Intermediate Hamiltonians for the exponential well

In the continuum in three dimensions, H = −∇² + V(r) (ħ = 1, mass ½), with V(r) = −150e^(−r). Bound the lowest level E with ℓ = 0 and with ℓ = 1, by splitting off a solvable Coulomb Hamiltonian H₀ and projecting the rest on N functions. Errors, in brackets, are relative to the binding energy.

Bounds are rounded outwards (lower ones down, upper ones up), and the Sturmians' κ and Z in the safe direction. Errors come from the printed numbers.

Write H = H₀ + W with W > 0. By Cauchy–Schwarz, W ≥ Σ|i⟩(B⁻¹)ᵢⱼ⟨j| for any N functions, where Bᵢⱼ = ⟨i|1/W|j⟩. Bazley takes H₀'s lowest eigenstates, so the levels are bounded below by those of an N×N matrix, but capped at the first level of H₀ that is left out. Ritz's upper bound uses ⟨i|W|j⟩ in place of B⁻¹. Integrals and eigenvalues are enclosed in interval arithmetic, and errors are measured from the middle of a validated node count's interval. The tables give that matrix's lowest eigenvalue, the cap, and the resulting bounds.

For ℓ = 0, −91.633231 < E < −91.633230, and the next level is between −57.74 and −57.73. The base potential −59/r leaves W = 59/r − 150e^(−r). H₀'s levels begin −870.25, −3481/16 and −3481/36, and its first two reduced radial functions are r e^(−59r/2) and (1 − 59r/4)r e^(−59r/4). In the first, ⟨1/W⟩ ≈ 0.00103253, whose inverse 968.495 replaces ⟨W⟩ = 2300941/1440 ≈ 1597.88. For N = 2, with normalized functions, B ≈ [[0.00103253, −0.000517782], [−0.000517782, 0.00683995]] and B⁻¹ ≈ [[1006.71, 76.2077], [76.2077, 151.969]].
N | matrix's lowest | cap | lower | Ritz | lower, next level
1 | 98.2 | −3481/16 | −218 (138%) | 728 (894%) | −218 (278%)
2 | −91.113 | −3481/36 | −96.7 (5.5%) | −69.6 (24%) | −96.7 (67%)
3 | −92.475 | −3481/64 | −92.48 (0.92%) | −91.19 (0.48%) | −63.4 (9.8%)
4 | −92.475 | −34.81 | −92.48 (0.92%) | −91.19 (0.48%) | −59.9 (3.7%)
6 | −92.472 | −3481/196 | −92.48 (0.92%) | −91.20 (0.47%) | −58.9 (2.0%)
The cap sets the lower bound on E at N = 1 and 2.

The deeper base −130/r, tuned for N = 6, has the levels −4225, −4225/4 and −4225/9. In its lowest state, ⟨1/W⟩ ≈ 0.000183849, whose inverse 5439.25 replaces ⟨W⟩ ≈ 8303.41. For N = 2, with normalized functions, B ≈ [[0.000183849, −0.0000724325], [−0.0000724325, 0.000799189]] and B⁻¹ ≈ [[5640.66, 511.227], [511.227, 1297.60]].
N | matrix's lowest | cap | lower | Ritz | lower, next level
1 | 1214.3 | −4225/4 | −1057 (1050%) | 4079 (4550%) | −1057 (1730%)
2 | 50.0 | −4225/9 | −470 (413%) | 128 (240%) | −470 (714%)
3 | −72.63 | −4225/16 | −265 (189%) | −60.7 (34%) | −265 (359%)
4 | −90.702 | −169 | −169.0 (84%) | −88.9 (3.0%) | −169 (193%)
6 | −91.932 | −4225/49 | −91.94 (0.33%) | −91.44 (0.21%) | −86.3 (49%)
The cap sets the lower bound on E at N = 1, 2, 3 and 4.

Bound Coulomb states are not complete, but the Sturmians Sₙ, which are r e^(−κr) times Laguerre polynomials orthonormal in the weight 1/r, are. With a base −Z/r, they make H₀ + κ² diagonal, with entries 2κ(n + 1) − Z for n = 0, 1, …. Projecting W on Sₙ/r then proves E ≥ −κ² if that diagonal plus B⁻¹ is positive, and no omitted entry is negative. Any Z ≥ 56 keeps W positive, and Z is taken about as large as the omitted entries allow. The Ritz column uses its own κ, at which −κ² is its result. For N = 1, κ = 14.75 and Z = 59 give the entries −29.5 and 0, and B⁻¹ ≈ 48.9695 lifts the first to 19. For N = 2, κ = 9.84 and Z = 59 give the entries −39.32, −19.64 and 0.04. Then B ≈ [[0.02270502, −0.005374171], [−0.005374171, 0.03276247]], and the sum [[6.50222, 7.51642], [7.51642, 12.1157]] has determinant 22.
N | κ | Z | lower | Sturmian Ritz | time
1 | 14.75 | 59 | −218 (138%) | −62.2 (32%) | 60 ms
2 | 9.84 | 59 | −96.9 (5.7%) | −86.8 (5.3%) | 0.2 s
3 | 9.5728 | 76 | −91.6385 (0.0058%) | −91.39 (0.27%) | 0.2 s
4 | 9.572539 | 95 | −91.63351 (0.00031%) | −91.6317 (0.0017%) | 0.3 s
From below, three Sturmians beat the best result with six bound states.

For ℓ = 1, −69.862757 < E < −69.862756, and the next level is between −44.30 and −44.29. With the base −59/r, H₀'s levels begin −3481/16, −3481/36 and −3481/64, and its first two reduced radial functions are r²e^(−59r/4) and (1 − 59r/12)r²e^(−59r/6). In the first, ⟨1/W⟩ ≈ 0.00516219, whose inverse 193.716 replaces ⟨W⟩ ≈ 308.155. For N = 2, with normalized functions, B ≈ [[0.00516219, −0.00388759], [−0.00388759, 0.0340411]] and B⁻¹ ≈ [[211.945, 24.2047], [24.2047, 32.1405]].
N | matrix's lowest | cap | lower | Ritz | lower, next level
1 | −23.85 | −3481/36 | −96.7 (38%) | 91 (230%) | −96.7 (118%)
2 | −73.22 | −3481/64 | −73.3 (4.9%) | −66.3 (5.1%) | −54.4 (23%)
3 | −71.06 | −34.81 | −71.1 (1.8%) | −69.47 (0.56%) | −47.0 (6.1%)
4 | −70.475 | −3481/144 | −70.48 (0.88%) | −69.69 (0.25%) | −46.4 (4.8%)
6 | −70.201 | −3481/256 | −70.21 (0.50%) | −69.782 (0.12%) | −45.6 (2.9%)
The cap sets the lower bound on E at N = 1.

The deeper base −130/r, tuned for N = 6, has the levels −4225/4, −4225/9 and −4225/16. In its lowest state, ⟨1/W⟩ ≈ 0.000655352, whose inverse 1525.90 replaces ⟨W⟩ ≈ 1973.52. For N = 2, with normalized functions, B ≈ [[0.000655352, −0.000263439], [−0.000263439, 0.00185838]] and B⁻¹ ≈ [[1618.10, 229.378], [229.378, 570.619]].
N | matrix's lowest | cap | lower | Ritz | lower, next level
1 | 469.6 | −4225/9 | −470 (573%) | 918 (1410%) | −470 (961%)
2 | 6.44 | −4225/16 | −265 (279%) | 42 (160%) | −265 (498%)
3 | −59.85 | −169 | −169.0 (142%) | −53.8 (23%) | −169 (282%)
4 | −69.486 | −4225/36 | −117.4 (68%) | −69.03 (1.2%) | −117.4 (165%)
6 | −69.86386 | −4225/64 | −69.8639 (0.0016%) | −69.8614 (0.0019%) | −66.1 (49%)
The cap sets the lower bound on E at N = 1, 2, 3 and 4.

With Sturmians, the entries are 2κ(n + 2) − Z. For N = 1, κ = 9.84 and Z = 59 give the entries −19.64 and 0.04, and B⁻¹ ≈ 32.1292 lifts the first to 12. For N = 2, κ = 8.3598 and Z = 66.8 give the entries −33.3608, −16.6412 and 0.0784. Then B ≈ [[0.0269492398, −0.00827841020], [−0.00827841020, 0.0374444292]], and the sum [[6.4496932, 8.8015120], [8.8015120, 12.010927]] has determinant 0.00018.
N | κ | Z | lower | Sturmian Ritz | time
1 | 9.84 | 59 | −96.9 (39%) | −53.8 (23%) | 60 ms
2 | 8.3598 | 66.8 | −69.887 (0.035%) | −67.8 (3.0%) | 0.2 s
3 | 8.35869 | 83 | −69.8677 (0.0071%) | −69.847 (0.023%) | 0.3 s
4 | 8.3584005 | 100 | −69.86286 (0.00015%) | −69.852 (0.015%) | 0.3 s
From below, four Sturmians beat the best result with six bound states.